Bound states of a waveguide link with two leads

· · · · ↑ · ·
· · ← A B · ·
· · · C D · ·
E F G H I J K
L M N O · · ·

A to O are unit squares. Each arrow continues its row or column to infinity. With hard walls, bound the eigenvalues λₙ of −∇² below the continuum.

Bounds are rounded outwards (lower ones down, upper ones up). Gaps and binding energies come from the printed numbers.

The leads are 1 wide, so the continuum's edge is π² = 9.869604. Cutting off the leads and separating these pieces, with Neumann conditions on all sides that aren't entirely wall, can only lower any level that lies below the edge:

piece | size | hard on | levels/π²
ACHO | 1×4 | bottom, top | 0 + (1/4)² = 1/16; 0 + (1/2)² = 1/4; 0 + (3/4)² = 9/16; too high: 0 + 1 = 1
BD | 1×2 | right | (1/2)² + 0 = 1/4; (1/2)² + (1/2)² = 1/2; too high: (1/2)² + 1 = 5/4
EFGLMN | 3×2 | left, bottom, top | (1/6)² + (1/2)² = 5/18; (1/2)² + (1/2)² = 1/2; (5/6)² + (1/2)² = 17/18; too high: (1/6)² + 1 = 37/36
I | 1×1 | bottom | 0 + (1/2)² = 1/4; too high: 1 + (1/2)² = 5/4
JK | 2×1 | right, bottom, top | too high: (1/4)² + 1 = 17/16

With nine values below 1, at most nine levels lie there. Hard walls around ABCDHI (2×3, with 13/36 and 25/36) and EFGLMN (3×2, with 13/36 and 25/36) prove at least four.

Cut each lead off. A hard wall at the cut raises the levels. A Robin wall with the coefficient κ = √(t − ε), where t is that lead's threshold, can only lower any level that lies below the energy ε. With ε at the edge, finite elements (Lehmann–Goerisch from below, Ritz from above) bracket the count:

lead kept, in widths | Robin levels ≥ | hard levels ≤ | count | time
0 | 2.748, 3.250, 4.555, 5.791, 7.878, 8.792, 9.893 | 2.814, 3.434, 4.777, 6.418, 8.059, 9.688, 10.62 | 6 | 0.5 s
1/2 | 2.790, 3.351, 4.675, 6.042, 7.931, 9.176, 9.921 | 2.794, 3.364, 4.695, 6.123, 7.970, 9.546, 10.41 | 6 | 0.5 s
3/2 | 2.791, 3.357, 4.684, 6.080, 7.947, 9.308, 9.908 | 2.792, 3.358, 4.686, 6.082, 7.951, 9.396, 10.17 | 6 | 0.6 s

Putting ε at each level gives the lower bounds below, and trial tails that decay at the rate κ give the upper ones. Binding is the edge minus the upper bound.

n | κ | lower | upper | binding/edge | gap/binding
1 | 2.66 | 2.79190 | 2.79194 | 71.7% | 0.00057%
2 | 2.551 | 3.35721 | 3.35723 | 66.0% | 0.00031%
3 | 2.276 | 4.68488 | 4.68491 | 52.5% | 0.00058%
4 | 1.946 | 6.08108 | 6.08112 | 38.4% | 0.0011%
5 | 1.385 | 7.94914 | 7.94919 | 19.5% | 0.0026%
6 | 0.7216 | 9.34830 | 9.34868 | 5.28% | 0.073%

So exactly six levels lie below the edge. The maps give the trial probabilities in percent (uncertified), with the sign of ψ, or ± where both signs matter.

n = 1, with under 1% in the leads:
 ·  ·  ·  2  2  ·  ·
 ·  ·  · 10  8  ·  ·
 2  8 15 18  6 <1 <1
 2  8 13  6  ·  ·  ·

n = 2, with under 1% in the leads:
  ·   ·   ·  +7  +7   ·   ·
  ·   ·   · +16 +16   ·   ·
 −3 −12  −6  +5  +6  <1  <1
 −3 −12  −7  <1   ·   ·   ·

n = 3, with under 1% in the leads:
  ·   ·   ·  −7  −7   ·   ·
  ·   ·   ·  −4  −4   ·   ·
 −9 −11  +7 +15  +1  <1  <1
 −9 −11  +6  +9   ·   ·   ·

n = 4, with 2% in the leads (rounding makes the sum 101%):
  ·   ·   · −15 −14   ·   ·
  ·   ·   ·  ±5  ±6   ·   ·
 +5  ±3  −5 +11 +17  +1  <1
 +5  ±3  −8  −1   ·   ·   ·

n = 5, with 1% in the leads:
  ·   ·   ·  +3  +2   ·   ·
  ·   ·   ·  ±1  −6   ·   ·
+12  ±7  ±8 +12  −8  −1  <1
+12  ±8  ±8 +11   ·   ·   ·

n = 6, with 18% in the leads:
  ·   ·   ·  −8 +20   ·   ·
  ·   ·   · −17  +6   ·   ·
 <1  −1  −1  −4 +11  +5  +1
 +1  <1  +3  +4   ·   ·   ·